A sum of squares for a cluster–Ising model on a tree of eight sites

Each site has a spin ½ with Pauli matrices X, Y, Z, and a string is a product of these. Enclose the lowest eigenvalue E₀ of
  (a) H = −X₁Z₂ − Z₁X₂Z₃Z₄ − Z₂X₃ − 2Z₂X₄Z₅Z₆ − 4Z₄X₅ − Z₄X₆Z₇Z₈ − Z₆X₇ − Z₆X₈ + Y₁Y₂ + Y₂Y₃ + Y₂Y₄ + Y₄Y₅ + Y₄Y₆ + Y₆Y₇ + Y₆Y₈
  (b) H = −X₁Z₂ − Z₁X₂Z₃Z₄ − Z₂X₃ − Z₂X₄Z₅Z₆ − Z₄X₅ − Z₄X₆Z₇Z₈ − Z₆X₇ − Z₆X₈ − Y₁Y₂ − Y₂Y₃ + Y₂Y₄ − Y₄Y₅ + Y₄Y₆ − Y₆Y₇ − Y₆Y₈

Bounds are rounded outwards (lower ones down, upper ones up). Unless stated otherwise, percentages come from the rounded numbers as printed.

(a) Giving each term its own lowest eigenvalue, E₀ ≥ −19. The aim is to write the energy as a constant plus squares A†A, whose means cannot be negative. H is unchanged by the site permutations (1 7 3 8)(2 6) and (1 3). Average the ground state over the group that these generate, and write ≃ between operators that then have equal means. Then H ≃ −4X₁Z₂ − 2Z₁X₂Z₃Z₄ − 2Z₂X₄Z₅Z₆ − 4Z₄X₅ + 4Y₁Y₂ + 2Y₂Y₄ + Y₄Y₅. In A†A, two strings with real coefficients leave a cross term only if they commute, and a relative factor i reverses that. Take
  A₁ = 6 − 4Z₂X₄Z₅Z₆ + 2Y₁Y₂ + Y₂Y₃ + 2Y₆Y₇ + Y₆Y₈
    A₁² = 62 − 48Z₂X₄Z₅Z₆ + 24Y₁Y₂ + 12Y₂Y₃ + 24Y₆Y₇ + 12Y₆Y₈ + 4Y₁Y₃ + 8Y₁Y₂Y₆Y₇ + 4Y₁Y₂Y₆Y₈ + 4Y₂Y₃Y₆Y₇ + 2Y₂Y₃Y₆Y₈ + 4Y₇Y₈ ≃ 62 − 48Z₂X₄Z₅Z₆ + 72Y₁Y₂ + 8Y₁Y₃ + 18Y₁Y₂Y₆Y₇
  A₂ = 3X₁Z₂ + Z₆X₈ − Y₁Y₂ + 10Y₂Y₃ − 3Y₆Y₇ − 12iX₁X₂Y₃
    A₂†A₂ = 264 + 6X₁Z₂Z₆X₈ − 6Z₁X₂ − 18X₁Z₂Y₆Y₇ + 72Y₂Y₃ − 2Y₁Y₂Z₆X₈ + 20Y₂Y₃Z₆X₈ − 20Y₁Y₃ + 6Y₁Y₂Y₆Y₇ − 60Y₂Y₃Y₆Y₇ − 240X₁Z₂ ≃ 264 + 6X₁Z₂Z₆X₇ − 6Z₁X₂ + 72Y₁Y₂ − 20Y₁Y₃ − 54Y₁Y₂Y₆Y₇ − 240X₁Z₂
  A₃ = 9 − 8Z₄X₅ + 2Y₂Y₄ + 2Y₄Y₆
    A₃² = 153 − 144Z₄X₅ + 36Y₂Y₄ + 36Y₄Y₆ + 8Y₂Y₆ ≃ 153 − 144Z₄X₅ + 72Y₂Y₄ + 8Y₂Y₆
  A₄ = 9 − 8Z₁X₂Z₃Z₄ + 4Y₄Y₅
    A₄² = 161 − 144Z₁X₂Z₃Z₄ + 72Y₄Y₅
  A₅ = 4Y₂ − Y₆ − 3iX₂X₃
    A₅†A₅ = 26 − 8Y₂Y₆ − 24Z₂X₃ ≃ 26 − 8Y₂Y₆ − 24X₁Z₂
Let W = 3A₁² + A₂†A₂ + 2A₃² + A₄² + 2A₅†A₅, and compare it with the energy term by term:
operator | coefficient in W | in 72H
X₁Z₂ | −240 + 2·(−24) = −288 | −288
Z₁X₂Z₃Z₄ | −144 | −144
Z₂X₄Z₅Z₆ | 3·(−48) = −144 | −144
Z₄X₅ | 2·(−144) = −288 | −288
Y₁Y₂ | 3·72 + 72 = 288 | 288
Y₂Y₄ | 2·72 = 144 | 144
Y₄Y₅ | 72 | 72
Y₁Y₃ | 3·8 − 20 = 4 | 0
Y₁Y₂Y₆Y₇ | 3·18 − 54 = 0 | 0
X₁Z₂Z₆X₇ | 6 | 0
Z₁X₂ | −6 | 0
Y₂Y₆ | 2·8 + 2·(−8) = 0 | 0
1 | 3·62 + 264 + 2·153 + 161 + 2·26 = 969 | 0
So 72H ≃ W − 969 − 4Y₁Y₃ − 6X₁Z₂Z₆X₇ + 6Z₁X₂. As ⟨W⟩ ≥ 0 and no string's mean exceeds 1 in size, E₀ ≥ (−969 − 4 − 6 − 6)/72 = −985/72 ≥ −13.6806.

For an upper bound, start from the state with X₁Z₂ = Z₂X₃ = Z₁X₂Z₃Z₄ = Z₄X₅ = Z₂X₄Z₅Z₆ = Z₆X₇ = Z₆X₈ = Z₄X₆Z₇Z₈ = 1. With c = cos θ and s = sin θ, U = exp(iθG/2) has U†PU = cP + i·sPG if P anticommutes with G. Apply U in turn for
  G = Z₁X₂Z₃X₄Y₅, c₁ = 15/17, s₁ = −8/17
  G = Y₁X₂X₃, c₂ = 24/25, s₂ = −7/25
  G = X₆X₇Y₈, c₃ = 24/25, s₃ = −7/25
  G = X₆Y₇X₈, c₄ = 24/25, s₄ = −7/25
Only products of the fixed strings have nonzero means in the starting state, so ⟨X₁Z₂⟩ = ⟨Z₄X₅⟩ = 1, ⟨Z₁X₂Z₃Z₄⟩ = ⟨Z₄X₆Z₇Z₈⟩ = c₁ = 15/17, ⟨Z₂X₃⟩ = c₂ = 24/25, ⟨Z₂X₄Z₅Z₆⟩ = c₂c₃c₄ = 13824/15625, ⟨Z₆X₇⟩ = c₃ = 24/25, ⟨Z₆X₈⟩ = c₄ = 24/25, ⟨Y₁Y₂⟩ = s₂ = −7/25, ⟨Y₂Y₃⟩ = ⟨Y₂Y₄⟩ = ⟨Y₄Y₆⟩ = 0, ⟨Y₄Y₅⟩ = s₁ = −8/17, ⟨Y₆Y₇⟩ = s₄ = −7/25, ⟨Y₆Y₈⟩ = s₃ = −7/25. This gives ⟨H⟩ = −1 − 15/17 − 24/25 − 2·(13824/15625) − 4 − 15/17 − 24/25 − 24/25 − 7/25 − 8/17 − 7/25 − 7/25 ≤ −12.7247.

Hence −13.6806 ≤ E₀ ≤ −12.7247, a gap of 7.5% of the trial energy's depth below the spectrum's mean (at 0). Numerically (uncertified) E₀ ≈ −13.1517, so the lower bound has 55% of the slack. Of the unrounded lower bound's slack in the ground state, in shares rounded to add up, the squares in turn hold 20%, 24%, 9%, 4%, 22%, and the leftover terms 21%.

(b) Term by term, E₀ ≥ −15. Average as before. Then H ≃ −4X₁Z₂ − 2Z₁X₂Z₃Z₄ − Z₂X₄Z₅Z₆ − Z₄X₅ − 4Y₁Y₂ + 2Y₂Y₄ − Y₄Y₅. Take
  A₁ = 10 − 8Z₄X₆Z₇Z₈ + Y₂Y₄ − 4Y₄Y₅
    A₁² = 181 − 160Z₄X₆Z₇Z₈ + 20Y₂Y₄ − 80Y₄Y₅ − 8Y₂Y₅ ≃ 181 − 160Z₁X₂Z₃Z₄ + 20Y₂Y₄ − 80Y₄Y₅ − 8Y₂Y₅
  A₂ = 8 − 5Z₂X₄Z₅Z₆ − 3Y₆Y₇ − 3Y₆Y₈
    A₂² = 107 − 80Z₂X₄Z₅Z₆ − 48Y₆Y₇ − 48Y₆Y₈ + 18Y₇Y₈ ≃ 107 − 80Z₂X₄Z₅Z₆ − 96Y₁Y₂ + 18Y₁Y₃
  A₃ = 2Y₁ + Y₂ + Y₃ + 5Y₄ − 4iX₄X₅
    A₃†A₃ = 47 + 4Y₁Y₂ + 4Y₁Y₃ + 20Y₁Y₄ + 2Y₂Y₃ + 10Y₂Y₄ + 10Y₃Y₄ − 40Z₄X₅ ≃ 47 + 6Y₁Y₂ + 4Y₁Y₃ + 30Y₁Y₄ + 10Y₂Y₄ − 40Z₄X₅
  A₄ = Y₁ + 10Y₂ − 6Y₃ + 3Y₄ − 8iX₁X₂ − iZ₁Z₂
    A₄†A₄ = 211 + 4Y₁Y₂ − 12Y₁Y₃ + 6Y₁Y₄ + 4Z₁X₂ − 158X₁Z₂ − 120Y₂Y₃ + 60Y₂Y₄ − 36Y₃Y₄ ≃ 211 − 116Y₁Y₂ − 12Y₁Y₃ − 30Y₁Y₄ + 4Z₁X₂ − 158X₁Z₂ + 60Y₂Y₄
Let W = A₁² + A₂² + 2A₃†A₃ + 2A₄†A₄:
operator | in W | in 80H
X₁Z₂ | 2·(−158) = −316 | −320
Z₁X₂Z₃Z₄ | −160 | −160
Z₂X₄Z₅Z₆ | −80 | −80
Z₄X₅ | 2·(−40) = −80 | −80
Y₁Y₂ | −96 + 2·6 + 2·(−116) = −316 | −320
Y₂Y₄ | 20 + 2·10 + 2·60 = 160 | 160
Y₄Y₅ | −80 | −80
Y₂Y₅ | −8 | 0
Y₁Y₃ | 18 + 2·4 + 2·(−12) = 2 | 0
Y₁Y₄ | 2·30 + 2·(−30) = 0 | 0
Z₁X₂ | 2·4 = 8 | 0
1 | 181 + 107 + 2·47 + 2·211 = 804 | 0
So 80H ≃ W − 804 − 4X₁Z₂ − 4Y₁Y₂ + 8Y₂Y₅ − 2Y₁Y₃ − 8Z₁X₂. Thus E₀ ≥ (−804 − 4 − 4 − 8 − 2 − 8)/80 = −83/8 = −10.375.

For an upper bound, start from the state with X₁Z₂ = Z₂X₃ = Z₁X₂Z₃Z₄ = Z₄X₅ = Z₂X₄Z₅Z₆ = Z₆X₇ = Z₆X₈ = Z₄X₆Z₇Z₈ = 1. Apply U in turn for
  G = X₁X₂Y₃, c₁ = 15/17, s₁ = 8/17
  G = X₆X₇Y₈, c₂ = 15/17, s₂ = 8/17
  G = X₆Y₇X₈, c₃ = 15/17, s₃ = 8/17
  G = Y₁X₂X₃, c₄ = 15/17, s₄ = 8/17
Then ⟨X₁Z₂⟩ = c₁ = 15/17, ⟨Z₁X₂Z₃Z₄⟩ = ⟨Z₄X₅⟩ = ⟨Z₄X₆Z₇Z₈⟩ = 1, ⟨Z₂X₃⟩ = c₄ = 15/17, ⟨Z₂X₄Z₅Z₆⟩ = c₁c₂c₃c₄ = 50625/83521, ⟨Z₆X₇⟩ = c₂ = 15/17, ⟨Z₆X₈⟩ = c₃ = 15/17, ⟨Y₁Y₂⟩ = s₄ = 8/17, ⟨Y₂Y₃⟩ = s₁ = 8/17, ⟨Y₂Y₄⟩ = ⟨Y₄Y₅⟩ = ⟨Y₄Y₆⟩ = 0, ⟨Y₆Y₇⟩ = s₃ = 8/17, ⟨Y₆Y₈⟩ = s₂ = 8/17. This gives ⟨H⟩ = −15/17 − 1 − 15/17 − 50625/83521 − 1 − 1 − 15/17 − 15/17 − 8/17 − 8/17 − 8/17 − 8/17 ≤ −9.0178.

Hence −10.375 ≤ E₀ ≤ −9.0178, a gap of 15% of the trial energy's depth below the spectrum's mean (at 0). Numerically E₀ ≈ −9.5711, so the lower bound has 59% of the slack. The squares hold 5%, 23%, 24%, 23%, and the leftover terms 25%.